Bounds on the lowest ²A₁ and ⁴B₂ levels of HeH₅⁴⁺ (2 × 3 ladder, R = 2 bohr)

Three electrons move in the continuum around fixed nuclei: H(1), He and H(2) are one row of a square grid of spacing R, and H(3), H(4) and H(5) lie beside them in that order, where R = 2. In atomic units Ĥ = h₁ + h₂ + h₃ + 1/r₁₂ + 1/r₁₃ + 1/r₂₃, with h = −∇²/2 − 1/r_H(1) − 2/r_He − 1/r_H(2) − 1/r_H(3) − 1/r_H(4) − 1/r_H(5). Energies omit the nuclear repulsion, 4·1/2 + 3·2/2 + 2·1/2.828 + 2·2/2.828 + 2·1/4 + 2·1/4.472 ≈ 8.069. The point group is C2v, with H(1) at (0, −2.00, −0.86), He at (0, 0, −0.86), H(3) at (0, −2.00, 1.14) and H(4) at (0, 0, 1.14) and the others placed by symmetry. In each of the sectors ²A₁ (totally symmetric) and ⁴B₂ (transforming like y), the levels are E₀ ≤ E₁ ≤ …, with each multiplet counted once. Enclose E₀.

Bounds are rounded outwards (lower ones and ρ down, upper ones up). Percentage gaps come from the printed numbers.

The simplest bound unites the centres. With the hydrogen-like g_A = −∇²/2 − 7/r_A, h = (1/7)g_H(1) + (2/7)g_He + (1/7)g_H(2) + (1/7)g_H(3) + (1/7)g_H(4) + (1/7)g_H(5), so dropping the repulsion and filling each g's shells gives at least −55.125 for doublets (1s² 2s) and −36.75 for quartets (1s 2s 2p). The states of h below −1.06 are counted by the eigenvalues above 1 of its Birman–Schwinger kernel. Expanding that in 1710 Sturmians, with a bound on the rest, shows that eigenvalue number 31 is at most 0.974, so there are only 30: 13×a₁ + 8×b₂ + 6×b₁ + 3×a₂. Gaussian orbitals |i⟩ approximate those, and 3×a₁ + a₂ + b₂ + b₁ more allow for correlation. Bounds on their residuals prove h ≥ Σ eᵢ|i⟩⟨i| − 1.06(1 − P), where P projects on all 36. These are the main ones used below, with their radius about the centre of charge, their mean inverse distance from each kind of centre (which shows where they sit) and their e:

orbital | √⟨r²⟩ | ⟨1/r_H(1)⟩ | ⟨1/r_He⟩ | ⟨1/r_H(3)⟩ | ⟨1/r_H(4)⟩ | e
1a₁ | 1.16 | 0.50 | 1.94 | 0.37 | 0.54 | −4.243
2a₁ | 1.67 | 0.40 | 0.69 | 0.54 | 1.05 | −3.110
1b₂ | 2.04 | 0.63 | 0.57 | 0.51 | 0.48 | −2.970
3a₁ | 2.28 | 0.69 | 0.55 | 0.43 | 0.55 | −2.607
1b₁ | 1.9 | 0.42 | 0.65 | 0.37 | 0.51 | −2.411
2b₂ | 2.4 | 0.50 | 0.47 | 0.62 | 0.48 | −2.368
4a₁ | 2.5 | 0.42 | 0.55 | 0.64 | 0.52 | −2.102
5a₁ | 2.4 | 0.40 | 0.60 | 0.37 | 0.56 | −2.059
1a₂ | 2.6 | 0.41 | 0.43 | 0.38 | 0.40 | −1.869

Without repulsion a configuration has its bare energy, the sum of its e. Bazley's projection restores part of the repulsion: by Cauchy–Schwarz, 1/r₁₂ is at least the operator that is (Q r₁₂ Q)⁻¹ on a set Q of orbital pairs and 0 elsewhere. One use of it is to split Ĥ into pairs, as half the sum of hᵢ + hⱼ + 2/rᵢⱼ. Each term is then above −6.422 (³A₁) as a triplet and −6.760 (¹A₁) as a singlet. That gives (3/4)(−6.422 − 6.760) ≥ −9.887 for doublets, which have on average 3/2 pairs of each kind, and (3/2)(−6.422) ≥ −9.633 for quartets, whose three pairs are all triplets. With the three projected repulsions kept together, a state with an electron outside P is only known to lie above the other two electrons' bound plus that electron's −1.06. That is a ceiling on the bounds, at −7.515 − 1.06 = −8.575 for doublets and −6.872 − 1.06 = −7.932 for quartets. With all pairs in Q, the sectors with the lowest bounds are:

sector | lowest configuration | bare | configurations | E₀ ≥
²A₁ | (1a₁)² 2a₁ | −4.243 − 4.243 − 3.110 = −11.596 | 4200 | −9.630
²B₂ | (1a₁)² 1b₂ | −4.243 − 4.243 − 2.970 = −11.456 | 4025 | −9.563
²B₁ | (1a₁)² 1b₁ | −4.243 − 4.243 − 2.411 = −10.897 | 3735 | −8.949
²A₂ | (1a₁)² 1a₂ | −4.243 − 4.243 − 1.869 = −10.355 | 3580 | −8.631
⁴B₂ | 1a₁ 2a₁ 1b₂ | −4.243 − 3.110 − 2.970 = −10.323 | 1855 | −9.000
⁴A₁ | 1a₁ 2a₁ 3a₁ | −4.243 − 3.110 − 2.607 = −9.960 | 1820 | −8.658
⁴B₁ | 1a₁ 2a₁ 1b₁ | −4.243 − 3.110 − 2.411 = −9.764 | 1745 | −8.371
⁴A₂ | 1a₁ 1b₂ 1b₁ | −4.243 − 2.970 − 2.411 = −9.624 | 1720 | −8.266

The next bare energies in ²A₁ are (1a₁)² 3a₁ at −11.093, (1a₁)² 4a₁ at −10.588 and (1a₁)² 5a₁ at −10.545. The next bare energies in ⁴B₂ are 1a₁ 1b₂ 3a₁ at −9.820, 1a₁ 2a₁ 2b₂ at −9.721 and 1a₁ 1b₂ 4a₁ at −9.315. With Q limited to pairs of the lowest orbitals (170 s in all), the ceiling and the first two levels' bounds are:

orbitals | ²A₁ ceiling | E₀ ≥ | E₁ ≥ | ⁴B₂ ceiling | E₀ ≥ | E₁ ≥
2 | −8.655 | −10.203 | −10.185 | −8.274 | −9.875 | −9.822
3 | −8.652 | −10.200 | −9.746 | −7.964 | −9.378 | −9.273
4 | −8.642 | −9.739 | −9.685 | −7.963 | −9.272 | −9.058
6 | −8.638 | −9.733 | −9.681 | −7.962 | −9.049 | −8.863
9 | −8.624 | −9.705 | −9.365 | −7.946 | −9.034 | −8.700
13 | −8.617 | −9.689 | −9.293 | −7.943 | −9.019 | −8.598
30 | −8.605 | −9.671 | −9.269 | −7.938 | −9.008 | −8.581
33 | −8.598 | −9.658 | −9.261 | −7.934 | −9.005 | −8.579
36 | −8.575 | −9.630 | −9.236 | −7.932 | −9.000 | −8.574

For a normalized ψ of K symmetrized correlated Gaussians, λ = ⟨Ĥ⟩ is an upper bound and r = (Ĥ − λ)ψ is the residual. If λ < ρ ≤ E₁, then (Ĥ − E₀)(Ĥ − ρ) ≥ 0, which gives Temple's E₀ ≥ λ − ‖r‖²/(ρ − λ). Even with half its kinetic energy, h is certified to stay above −7.5. So with T the electrons' kinetic energy and any s > 0, Ĥ + c ≥ (T + s)/2 for c = 22.5 + s/2. Dividing the product by Ĥ + c discounts the residual's short wavelengths, and gives the weighted bound E₀ ≥ λ − μ(ρ + c)/(ρ − λ) for a certified μ ≥ 2⟨r|(T + s)⁻¹|r⟩. Both norms are rounded up far enough to cover the rounding of λ.

²A₁ has ρ = −9.236, s = 5 and c = 25:

K | λ | ‖r‖² | μ | Temple's bound | weighted bound | seconds
2 | −9.310 | 7.28 | 0.236 | −107.7 | −59.585 | 0.1
4 | −9.381 | 5.45 | 0.141 | −47.0 | −24.711 | 0.3
8 | −9.459 | 4.29 | 0.0877 | −28.7 | −15.659 | 0.7
16 | −9.495 | 3.64 | 0.0507 | −23.6 | −12.581 | 1.9
32 | −9.520 | 2.40 | 0.0212 | −17.98 | −10.697 | 7.3
64 | −9.529 | 1.57 | 0.00892 | −14.89 | −10.009 | 25
128 | −9.533 | 0.852 | 0.00323 | −12.41 | −9.705 | 75

In the last row ρ − λ = 0.297, so the weighted bound subtracts 0.00323·15.764/0.297 ≤ 0.172.

⁴B₂ has ρ = −8.574, s = 5 and c = 25:

K | λ | ‖r‖² | μ | Temple's bound | weighted bound | seconds
4 | −8.809 | 4.24 | 0.131 | −26.9 | −17.966 | 0.2
8 | −8.900 | 4.16 | 0.0922 | −21.7 | −13.546 | 0.6
16 | −8.941 | 2.78 | 0.0445 | −16.52 | −10.933 | 1.5
32 | −8.961 | 2.12 | 0.0204 | −14.44 | −9.827 | 4.8
64 | −8.971 | 1.26 | 0.00715 | −12.15 | −9.267 | 16
128 | −8.9740 | 0.757 | 0.00224 | −10.87 | −9.0660 | 70
256 | −8.9749 | 0.380 | 0.000616 | −9.923 | −9.0002 | 330

In the last row ρ − λ = 0.4009, so the weighted bound subtracts 0.000616·16.426/0.4009 ≤ 0.0253.

Here are the lower bounds together. In brackets is each one's gap to the best upper bound, relative to the ionization energy (the ion's ground energy, from a separate trial function, less this level's upper bound: −7.448 + 9.533 = 2.085 for ²A₁) and the mean electron repulsion (1.249 for ⁴B₂).

method | ²A₁ | ⁴B₂
united centres | −55.125 (2187%) | −36.75 (2224%)
bare | −11.596 (99%) | −10.323 (108%)
pairs | −9.887 (17%) | −9.633 (53%)
Bazley, 36 orbitals | −9.630 (4.7%) | −9.000 (2.0%)
Temple | −12.41 (138%) | −9.923 (76%)
weighted | −9.705 (8.2%) | −9.0002 (2.0%)
E₀ ∈ | [−9.630, −9.533] | [−9.000, −8.9749]

⁴B₂ − ²A₁ is in [0.533, 0.6551], and the first row whose bound on ⁴B₂ proves that order is "Bazley, 36 orbitals". Adding at least 8.068 for the centres puts ²A₁ above −1.562, at least 1.785 above separated ground-state He + H + H⁺ + H⁺ + H⁺ + H⁺ (at most −(2 − 5/16)² − 1/2 ≤ −3.347, by a screened 1s² trial function). Adding at least 8.068 for the centres puts ⁴B₂ above −0.932, at least 2.068 above separated ground-state He⁺ + H + H + H⁺ + H⁺ + H⁺ (−2 − 1/2 − 1/2 = −3). With only ²B₂ ≥ −9.563 from Bazley's projection, this does not prove ²A₁ to be the lowest doublet. The lowest quartet is ⁴B₂, as the same methods give ⁴A₁ ≥ −8.658, ⁴B₁ ≥ −8.371 and ⁴A₂ ≥ −8.266. The last trial functions have these means, which are not bounds (Σ runs over the electrons or their pairs, and equivalent centres are averaged):

state | kinetic energy | r₁₂ | Σ1/rᵢⱼ | Σ1/r_H(1) | Σ1/r_He | Σ1/r_H(3) | Σ1/r_H(4)
²A₁ | 3.732 | 2.21 | 1.809 | 1.398 | 3.796 | 1.335 | 2.018
⁴B₂ | 3.650 | 2.75 | 1.249 | 1.500 | 3.001 | 1.496 | 1.882